20 bosons with Coulomb and harmonic forces in 2D

In the 2D continuum (ħ = 1), 20 bosons have H = Σ pᵢ²/2 + Σ (−1/rᵢⱼ + rᵢⱼ²/10), with 190 pairs. Bound the lowest energy E at zero total momentum.

Final and intermediate bounds are rounded outwards (lower ones down, upper ones up), with their coefficients rounded in the safe direction. Gaps come from the printed numbers.

1. Hall and Post's identity. At zero total momentum Σ pᵢ² = Σ (pᵢ − pⱼ)²/20, so H is 1/10 of a sum over pairs of h = −∇² − 10/r + r².

2. A Coulomb envelope. Positive powers of r are convex in 1/r, so they lie above their tangents, and −∇² − g/r ≥ −g²/(2ℓ + 1)² at angular momentum ℓ.
Touching at r = 0.05, h ≥ −∇² + 0.0075 − 10.00025/r ≥ 0.0075 − 10.00025²/1 ≥ −100.0.
So E ≥ 19(−100.0) = −1900.

3. Local energies. If φu > 0 and Q = r(h − ε)(φu)/φ ≥ 0, then h ≥ ε at that angular momentum, by Barta's inequality. The polynomial u is the series solution of Q = 0, cut off and rounded down.
ε = −160, φ = exp(−11r − 0.25r²): Q = −ru″ − (1 − 22r − r²)u′ + (1 + 40r − 11r² + 0.75r³)u.
Then u = 1 + r gives Q ≥ 63r + 30r² − 10.3r³ + 0.75r⁴ ≥ r(r − 7.4)²(0.8 + 0.75r), term by term.
ε = −140, φ = exp(−11r − 0.25r²): Q = −ru″ − (1 − 22r − r²)u′ + (1 + 20r − 11r² + 0.75r³)u.
Then u = 1 + r + 10r² + 51r³ + 220r⁴ + 820r⁵ + 2600r⁶ gives Q ≥ 3r + r² + 106r³ + 143r⁴ + 2140r⁵ + 363000r⁶ + 58700r⁷ − 28000r⁸ + 1950r⁹ ≥ r⁶(r − 8.4)²(4760 + 1950r), term by term.
The first polynomial gives E ≥ 19(−160) = −3040, and the last E ≥ 19(−140) = −2660.

4. A trial state. With all 20 in exp(−r²/2), the relative motion has the oscillator energy 19, half of it kinetic, and Σ⟨1/rᵢⱼ⟩ = 190·√(π/2) ≥ 238.12 and Σ⟨rᵢⱼ²⟩ = 190·2 = 380.

5. The upper bound. Stretching that state by t gives ⟨H⟩ ≤ 19/(2t²) − 238.12/t + 38t². At t = 0.08, E ≤ −1491.

Result: −1900 ≤ E ≤ −1491. Relative to the trial state's kinetic energy, (19/2)/0.08² ≈ 1480, the gaps are 27.6% (Coulomb envelope), 105% (first polynomial) and 79.0% (last polynomial). The pair's numerical solution, which guided each ε, would give −1900 (uncertified).

Second case. 20 bosons have H = Σ pᵢ²/2 + Σ (−1/rᵢⱼ + rᵢⱼ²/2), with 190 pairs.

1. Hall and Post's identity. At zero total momentum Σ pᵢ² = Σ (pᵢ − pⱼ)²/20, so H is 1/10 of a sum over pairs of h = −∇² − 10/r + 5r².

2. A Coulomb envelope.
Touching at r = 0.05, h ≥ −∇² + 0.0375 − 10.00125/r ≥ 0.0375 − 10.00125²/1 ≥ −100.0.
So E ≥ 19(−100.0) = −1900.

3. Local energies.
ε = −160, φ = exp(−11r − 0.55r²): Q = −ru″ − (1 − 22r − 2.2r²)u′ + (1 + 41.2r − 24.2r² + 3.79r³)u.
Then u = 1 + r gives Q ≥ 64.2r + 19.2r² − 20.5r³ + 3.79r⁴ ≥ r(r − 3.1)²(2.99 + 3.79r), term by term.
ε = −140, φ = exp(−11r − 0.55r²): Q = −ru″ − (1 − 22r − 2.2r²)u′ + (1 + 21.2r − 24.2r² + 3.79r³)u.
Then u = 1 + r + 11r² + 54r³ gives Q ≥ 0.2r + 8.2r² + 3870r³ + 1230r⁴ − 1270r⁵ + 204r⁶ ≥ r³(r − 3.6)²(198 + 204r), term by term.
ε = −114, φ = exp(−11r − 0.55r²): Q = −ru″ − (1 − 22r − 2.2r²)u′ + (1 − 4.8r − 24.2r² + 3.79r³)u.
Then u = 1 + r + 4.5r² + 19r³ + 78r⁴ + 270r⁵ + 820r⁶ gives Q ≥ 0.2r + 4.7r² + 2.79r³ + 121r⁴ + 319r⁵ + 108000r⁶ + 649r⁷ − 18900r⁸ + 3100r⁹ ≥ r⁶(r − 4.05)²(6210 + 3100r), term by term.
The first polynomial gives E ≥ 19(−160) = −3040, and the last E ≥ 19(−114) = −2166.

4. A trial state. As in the last case.

5. The upper bound. Stretching that state by t gives ⟨H⟩ ≤ 19/(2t²) − 238.12/t + 190t². At t = 0.08, E ≤ −1490.

Result: −1900 ≤ E ≤ −1490. Relative to the trial state's kinetic energy, (19/2)/0.08² ≈ 1480, the gaps are 27.7% (Coulomb envelope), 105% (first polynomial) and 45.7% (last polynomial). The pair's numerical solution would give −1899 (uncertified).